The Neumann gap of a polyomino of 18 squares

· · · · A · · ·
· · · B C · · ·
· · · D E F · ·
· G H I J K L M
N O P Q · · · ·
· · · R · · · ·

With ∂ψ/∂n = 0 on the boundary of these 18 unit squares, the continuum −∇² has λ₁ = 0. Bound λ₂. Where does the comparison with a graph lose?

Bounds are rounded outwards (lower ones down, upper ones up). Widths come from the printed bounds.

Let m be the mean of ψ on a square. Over adjacent pairs, Σ(m − m′)² ≤ ∫|∇ψ|², and the variance within the squares is at most ∫|∇ψ|²/π². Adding the variances between and within them gives 1/λ₂ ≤ 1/a + 1/π², where a is the gap of the squares' graph Laplacian.

Dropping CE, EJ, FK, OP and PQ leaves a tree. Join every pair of squares by its path. By Cauchy–Schwarz, 18/a is at most the largest total length of the paths through one link.

link | smaller side | sizes | each side's summed distances to it | total length
DI | ABCDEF | 6, 12 | 9, 25 | 6×12 + 12×9 + 6×25 = 330
HI | GHNOP | 5, 13 | 7, 28 | 5×13 + 13×7 + 5×28 = 296
IJ | JKLM | 4, 14 | 6, 30 | 4×14 + 14×6 + 4×30 = 260
JK | KLM | 3, 15 | 3, 44 | 3×15 + 15×3 + 3×44 = 222
GH | GNO | 3, 15 | 3, 42 | 3×15 + 15×3 + 3×42 = 216
BD | ABC | 3, 15 | 3, 40 | 3×15 + 15×3 + 3×40 = 210
KL | LM | 2, 16 | 1, 59 | 2×16 + 16×1 + 2×59 = 166
GO | NO | 2, 16 | 1, 57 | 2×16 + 16×1 + 2×57 = 162
BC | AC | 2, 16 | 1, 55 | 2×16 + 16×1 + 2×55 = 158
DE | EF | 2, 16 | 1, 43 | 2×16 + 16×1 + 2×43 = 134
IQ | QR | 2, 16 | 1, 37 | 2×16 + 16×1 + 2×37 = 122
LM | M | 1, 17 | 0, 75 | 17 + 75 = 92
NO | N | 1, 17 | 0, 73 | 17 + 73 = 90
AC | A | 1, 17 | 0, 71 | 17 + 71 = 88
EF | F | 1, 17 | 0, 59 | 17 + 59 = 76
QR | R | 1, 17 | 0, 53 | 17 + 53 = 70
HP | P | 1, 17 | 0, 47 | 17 + 47 = 64

So a ≥ 3/55 and λ₂ ≥ 0.0542. The full Laplacian has the diagonal (1, 2, 3, 3, 4, 2, 2, 3, 4, 3, 3, 2, 1, 1, 3, 3, 3, 1). With 0.151 taken off it, the pivots are 0.849, 1.85, 1.13, 2.05, 1.90, 1.32, 1.85, 2.31, 2.54, 1.19, −0.016, 64.3, 0.833, 0.849, 0.995, 0.819, 1.20, 0.013. Only K's is negative, so a > 0.151 and λ₂ ≥ 0.148. From above, try a bilinear ψ with these corner values:

  ·   ·   ·   ·  10  10   ·   ·   ·
  ·   ·   ·   7   9   9   ·   ·   ·
  ·   ·   ·   5   7   9  11   ·   ·
  · −17 −15  −4   3   9  15  22  24
−22 −19 −15 −10  −3   9  16  22  24
−22 −20 −16 −12 −11   ·   ·   ·   ·
  ·   ·   · −13 −13   ·   ·   ·   ·

Summed from A to R, ∫|∇ψ|² = (6 + 48 + 16 + 400 + 136 + 136 + 64 + 474 + 510 + 576 + 256 + 256 + 24 + 40 + 102 + 136 + 282 + 16)/6 = 1739/3, ∫ψ² = (3252 + 1788 + 2608 + 466 + 1828 + 4420 + 9832 + 4584 + 696 + 1008 + 5530 + 12784 + 19056 + 15520 + 11076 + 6388 + 3048 + 5410)/36 = 54647/18 and ∫ψ = 1/2. Without its mean, ψ gives λ₂ ≤ 0.191. On triangles of diameter h, Crouzeix–Raviart elements with Liu's correction, and conforming linear ones, give these lower and upper bounds:

h | edges | lower | upper | width/upper | time
1 | 122 | 0.158 | 0.193 | 18% | 10 ms
1/2 | 460 | 0.169 | 0.183 | 7.7% | 20 ms
1/4 | 1784 | 0.1730 | 0.1782 | 2.9% | 50 ms
1/8 | 7024 | 0.1745 | 0.1767 | 1.2% | 0.3 s (also bounding λ₃ to λ₆)

Test each step on an accurate normalized trial state, of energy 0.1756 (uncertified). Its Σ(m − m′)² is 0.152, which is 87% of that energy. Its means carry 98.7% of the norm, and their Rayleigh quotient on the graph is 0.154, against a ≈ 0.152. The largest jumps in m are 0.15 at IJ, 0.14 at HI, 0.13 at JK and 0.12 at DI.